A two-dimensional donor in a disc with a magnetic field and a flux line: local-energy bounds

In effective atomic units, H = ½(−i∇ + A)² − 1/r acts in the 2D continuum region r < 3, with ψ = 0 at r = 3. The vector potential A_φ = 0.25r + (1/3)/r describes a uniform field B = 0.5 and a line of 1/3 flux quanta at the centre. States go as e^(imφ). The wave function is regular at r = 0. Bound E, the second level with m = 0, from both sides. Levels are counted within that sector.

Bounds, including intermediate ones, are rounded outwards (lower ones down, upper ones up). Gaps and shortfalls come from the printed numbers.

Here ½(m/r + A_φ)² = (1/18)/r² + 1/12 + 0.03125r², so the kinetic energy has angular momentum 1/3. The terms 1/12 + 0.03125r² are at least 1/12. Removing the wall at r = 3 lowers every level, to the Coulomb level n = 1/3 + 3/2 = 11/6, so E ≥ −1²/(2·(11/6)²) + 1/12 ≥ −0.06543. A share 0.6 of the kinetic energy holds −1/r above its level n = 5/6, −0.72/0.6. The other 0.4 sees the empty cavity, whose second level exceeds 2.021, so E ≥ 0.4·2.021 − 0.72/0.6 + 1/12 ≥ −0.3083. The tangent 1/r ≤ (1/18)/r² + 9/2 turns the empty cavity's Bessel order 1/3 into 0. That function's second positive zero exceeds 5.52, so E ≥ 5.52²/18 − 9/2 + 1/12 ≥ −2.724.

Put r = 3x and write the radial function as r^(1/3) f(x). On 0 < x < 1,
  Hf = [−48x f″ − 80f′ − (288 − 72x − 243x³)f]/(864x).
The boundary condition is f(1) = 0. Any such f with one simple node and a bounded local energy e = Hf/f is the second eigenfunction of H − e, with eigenvalue 0, so E lies between the extremes of e. The node is put at x = 9/25. For e to stay finite, f needs f′(0) = −(18/5)f(0) (the cusp), f″(1) = −(5/3)f′(1) and f″(9/25) = −(125/27)f′(9/25).

The simplest choice is f = 92863665 − 334309194x + 49534686x² + 664973368x³ − 660178775x⁴ + 187116250x⁵ = (1 − x)(9 − 25x)(10318185 + 1834344x − 16228027x² + 7484650x³). Then e = (10031816904 − 5373379456x − 816678189x² + 984640392x³ − 3943410561x⁴ + 1818769950x⁵)/(8914911840 + 1584873216x − 14021015328x² + 6466737600x³), which is least at x = 1 and greatest at x = 0, so 0.917 ≤ E ≤ 1.126.

Degree 7 allows:
  f = (1 − x)(9 − 25x)(9315 + 1656x − 12404x² − 1022x³ + 8777x⁴ − 3250x⁵) = 83835 − 301806x + 64935x² + 453938x³ − 196359x⁴ − 353218x⁵ + 329925x⁶ − 81250x⁷,
  f′ = −301806 + 129870x + 1361814x² − 785436x³ − 1766090x⁴ + 1979550x⁵ − 568750x⁶,
  f″ = 129870 + 2723628x − 2356308x² − 7064360x³ + 9897750x⁴ − 3412500x⁵,
  864x·Hf = 76332888x − 280110576x² + 70250745x³ + 496272550x⁴ − 530087859x⁵ + 199156838x⁶ − 560637x⁷ − 91681974x⁸ + 80171775x⁹ − 19743750x¹⁰,
  e = (8481432 + 917568x − 12287527x² + 6173048x³ − 1446228x⁴ − 482346x⁵ + 2132811x⁶ − 789750x⁷)/(8048160 + 1430784x − 10717056x² − 883008x³ + 7583328x⁴ − 2808000x⁵).
Expand both polynomials in x^j(1 − x)^(7 − j):
j | numerator | denominator | ratio
0 | 8481432 | 8048160 | 1.0538
1 | 60287592 | 57767904 | 1.0436
2 | 171327953 | 166879008 | 1.0267
3 | 255349053 | 248679072 | 1.0268
4 | 215572174 | 207182016 | 1.0405
5 | 101215580 | 97946496 | 1.0334
6 | 24959424 | 24938496 | 1.0008
7 | 2699008 | 2654208 | 1.0169
The denominators are positive, so f has no other zero and e is a weighted mean of the ratios. Rows 6 and 0, rounded outwards, prove 1.0008 ≤ E ≤ 1.0539. Subdivision sharpens that to 1.0131 ≤ E ≤ 1.0539, with e least near x = 0.94.

The next level in the sector is Δ ≈ 2.53 higher. Polynomials that share a numerical solution's node, near x = 0.3609, are fitted to flatten e about its energy. Checked exactly, they give:
degree | lower | upper | gap/Δ | seconds
7 | 1.0263 | 1.0358 | 0.0038 | 0.01
9 | 1.03105 | 1.03139 | 1.3e-4 | 0.02
11 | 1.0312202 | 1.0312290 | 3.5e-6 | 0.03
13 | 1.03122448 | 1.03122465 | 6.7e-8 | 0.04

At E ≈ 1.0312 the eigenfunction's series begins 1 − 3.6x + 0.851x² + 5.12x³ − 2.15x⁴ − 3.27x⁵, and f/83835 begins 1 − 3.6x + 0.775x² + 5.41x³ − 2.34x⁴ − 4.21x⁵. The printed f of degree 7 has ⟨r⟩ ≈ 1.597, against 1.597 for the eigenfunction (both uncertified). Its bounds are 0.016 Δ apart, while its mean energy is only 1.1e-6 Δ above E (from unrounded values). With the node held at 9/25, the fit of degree 13 gives only 1.025 ≤ E ≤ 1.047, a gap of 0.0087 Δ. The comparison bounds fall short of the best upper bound by 0.43 Δ (free atom), 0.53 Δ (shared kinetic energy) and 1.5 Δ (inverse-square tangent).

Local-energy bounds on the lowest level at five values of m:
m | lower | upper
1 | 0.7720 | 0.7721
0 | −0.5682 | −0.5681
−1 | −0.3353 | −0.3352
−2 | 0.2943 | 0.2944
−3 | 0.8902 | 0.8903
So E lies above the lowest levels of m = 1, 0, −1, −2 and −3.